Can HeH₃⁴⁺ as a trigonal pyramid hold together at any size?

Nuclei 1–3 (charge 1) are at height z = 0, 0.6a from the z axis, at azimuths 0°, 120° and 240°; nucleus 4 (charge 2) is at (0,0,a). They are held fixed. An electron in ℝ³, at distances r₁, …, r₄ from them, has H = −½Δ − 1/r₁ − 1/r₂ − 1/r₃ − 2/r₄ in atomic units. Does its ground energy E(a), plus the nuclear repulsion, ever fall below He⁺'s −2? If the charges are multiplied by t, below which t* does some size fall under the scaled atom's −2t²?

Bounds are rounded outwards (lower ones down, upper ones up), with coefficients of −1/a² rounded up and sizes after "up to" rounded down. The gap comes from the printed bounds.

The point group C₃v makes the sites within {1–3} equivalent. The repulsion is u/a with u = 3/1.04 + 6/1.17, which with exact distances is between 8.03 and 8.04. So HeH₃⁴⁺ can be bound only where B = a(−2 − E) exceeds u.

Large a. For any vector field F, ‖∇ψ + Fψ‖² ≥ 0 shows that E is above the least value of W = potential + ½div F − ½F². Take F radial, of size Z(1 − r²/(0.51a)²), within 0.51a of each nucleus Z, and zero elsewhere. There the other charges Z′, at distances xa, attract by at most Φ/a + Gr/a², with Φ = Σ Z′/x and G = Σ Z′/(x(x − 0.51)). So W ≥ −Z²/2 − Φ/a − Gr/a² + (Z²r²/2 − 2Zr)/(0.51a)². Minimizing over r leaves −Z²/2 − Φ/a − (2 + 0.2601G/Z)²/(0.5202a²). Outside, W is harmonic, and it jumps up on leaving a sphere, so it is no lower. With exact distances and Φ and G rounded up, E is above the least of these:
site 1: Φ = 2/1.04 + 2/1.17 ≈ 3.64 and G = 2/(1.04×0.529) + 2/(1.17×0.656) ≈ 6.25, giving −0.5 − 3.64/a − 25.3/a²;
site 4: Φ = 3/1.17 ≈ 2.58 and G = 3/(1.17×0.656) ≈ 3.93, giving −2 − 2.58/a − 12.2/a².

Small a. E rises with a (Lieb–Simon) from the united atom's −12.5, so B ≤ u up to a = 8.03/10.5 ≥ 0.76. Birman–Schwinger floors carry that on. They keep 2 shells of Sturmians a site, and overstate the attraction by giving all later shells the next one's strength, 1/3:
E(0.76) ≥ −5.83 covers a ≤ 8.03/3.83, so up to 2.
E(2) ≥ −4.51 covers a ≤ 8.03/2.51, so up to 3.1.
From 3.1 on, the large-a formula gives B ≤ 7.2 ≤ 8.03. So no size of this HeH₃⁴⁺ is bound. With 1 shell the steps only get to 1.9. It takes 2 steps with 2 shells (20 ms) and 2 steps with 3 shells (20 ms).

Charges times t, at size a/t, have t² times the energy and t³ times the repulsion, so t* = sup B/u. (Below it the cluster beats one atom and bare nuclei, though it may still break up in other ways.) The floors below use 15 shells, or where starred Neumann bracketing with a sphere around each nucleus. Between rows E rises, and a²E lies above its chord, being a minimum of functions linear in a. That gives a ceiling on B throughout the stretch from the row before. The last column, from Gaussians, is uncertified.
a | E ≥ | B ≤ | B ≤, throughout | B ≈
0.25 | −9.393 | 1.85 | 2.35 | 1.85
0.5 | −7.099 | 2.55 | 2.55 | 2.55
0.75 | −5.740 | 2.81 | 2.81 | 2.80
1 | −4.864 | 2.87 | 2.88 | 2.86
1.25 | −4.267 | 2.84 | 2.88 | 2.83
1.5 | −3.850 | 2.78 | 2.84 | 2.77
2 | −3.339 | 2.68 | 2.81 | 2.66
2.5 | −3.059 | 2.65 | 2.72 | 2.61
3 | −2.884 | 2.66 | 2.70 | 2.59
4 | −2.679 | 2.72 | 2.84 | 2.58
5 | −2.564 | 2.82 | 2.89 | 2.58
6 | −2.495 | 2.97 | 3.01 | 2.57
7.5 | −2.437 | 3.28 | 3.34 | 2.57
10 | −2.355* | 3.55 | 3.80 | 2.57
Beyond 10, the large-a formula gives B ≤ 3.8. At a = 1 a Sturmian trial function has E ≤ −4.859, so B reaches 2.85. The ceiling 3.8 comes from 7.5 ≤ a ≤ 10, where B is really about 2.57, so most of the slack there is in the floors. So 2.85/8.04 ≤ t* ≤ 3.8/8.03, or t* is in [0.354, 0.474], a gap of 34% of the lower end.